Is INC linear or bent?

Let ρ be the departure of the I–N–C angle of INC from 180°, in radians, and model the bend as motion in a whole plane with radius ρ. In cm⁻¹,

H = −3.23∇² + V, V = 2918ρ² + 47ρ⁴.

V was fitted to CCSD(T)/def2-TZVPP energies along a relaxed scan to ρ = 0.9 (rms error 10 cm⁻¹), and K = 3.23 comes from the mass-weighted length of that path's inner part; the rounded numbers define H. Its levels E(n, ℓ) have n radial nodes and angular momentum ℓ. Bound γ = 1 − 4[E(0,1) − E(0,0)]/[E(1,0) − E(0,0)], which is −1 for a harmonic linear molecule and +1 for a rigidly bent one. All claims are about this model, not about experiment.

Bounds, including derived ones, are rounded outwards (lower ones down, upper ones up). Slacks come from the printed numbers.

V is lowest at 180°, with harmonic quantum 2√(3.23·2918) = 194.2. Put t = ρ². The uncertainty relation in sector ℓ is ⟨−∇²⟩⟨t⟩ ≥ (ℓ + 1)², so a line under V(t) gives a bound. V exceeds its tangent at t = b by 47(t − b)². For ℓ = 0, b = 0.03 gives −0.0423 + 2√(3.23·2920.82), so E(0,0) ≥ 194.217. For ℓ = 1, b = 0.07 gives −0.230 + 4√(3.23·2924.58), so E(0,1) ≥ 388.53. For ℓ = 2, b = 0.1 gives −0.470 + 6√(3.23·2927.4), so E(0,2) ≥ 582.96.

From above, the radial function ρ^p exp(−kt) has ⟨tʲ⟩ = (p + 1)…(p + j)/(2k)ʲ and kinetic energy 2Kk(1 + ℓ²/p), or 2Kk at ℓ = 0. For ℓ = 0, p = 0 and k = 15 give kinetic energy 96.90000 and ⟨V⟩ = 97.26667 + 0.10444, so E(0,0) ≤ 194.2712. For ℓ = 1, p = 1 and k = 15.1 give kinetic energy 195.09200 and ⟨V⟩ = 193.24503 + 0.30920, so E(0,1) ≤ 388.6463. For ℓ = 2, p = 2 and k = 15.1 give kinetic energy 292.63800 and ⟨V⟩ = 289.86755 + 0.61839, so E(0,2) ≤ 583.1240.

Barta's bound, the least local energy Hψ/ψ of a nodeless radial function, can follow the shape of V. The function exp(−15.27162t)(1 + 0.523t)^0.45 has local energy

(194.269 + 203.31t + 49.9288t² + 23.113t³ + 12.8559t⁴)/(1 + 0.523t)²,

which dips to 194.26861 at t = 0 and 194.26848 at t = 0.066. The table gives its minimum, checked by Sturm's theorem, and each bound's slack, which is its distance to the opposite bound in the last row of the final table, relative to the zero-point energy 194.3.

ℓ | Barta's function | bound | slack | slack of the tangent | slack from above
0 | exp(−15.27162t)(1 + 0.523t)^0.45 | 194.2684 | 0.00095% | 0.027% | 0.00049%
1 | ρ exp(−17.740391t)(1 + 0.045t)^60 | 388.6437 | 0.00029% | 0.059% | 0.0011%
2 | ρ² exp(−15.43305t)(1 + 0.324t)^1.2 | 583.1151 | 0.0035% | 0.083% | 0.0011%

E(1,0) has a node, so Barta's bound does not reach it. Write V = −1.3583 + 2933.98ρ² + 47(ρ² − 0.17)², and replace the square of R = ρ² − 0.17 by RPR ≤ R², where P projects on N states of the oscillator in front, as Bazley and Fox do. That lowers every level and leaves a finite matrix. With Ritz values from above, in N + 1 states:

N | E(0,0) | E(0,1) | E(0,2) | E(1,0) | γ | time
1 | [194.218, 194.271] | [388.54, 388.65] | [582.96, 583.13] | [582.78, 583.23] | [−1.0019, −0.9975] | 10 ms
2 | [194.27024, 194.27025] | [388.64425, 388.64426] | [583.12185, 583.12186] | [583.01, 583.23] | [−1.0001, −0.9989] | 10 ms
3 | [194.27024, 194.27025] | [388.64425, 388.64426] | [583.12185, 583.12186] | [583.22552, 583.22553] | [−0.998935, −0.998934] | 10 ms

So in this model INC is close to the linear limit. E(1,0) − E(0,2), which is zero for an oscillator, lies in [0.10366, 0.10368]; first order in 47ρ⁴ gives 2·47·3.23/2918 = 0.104.

Gaps and ratios use the printed bounds unless stated. Intermediate decimals and uncertified values are each rounded from full precision. The verdict uses the row N = 3.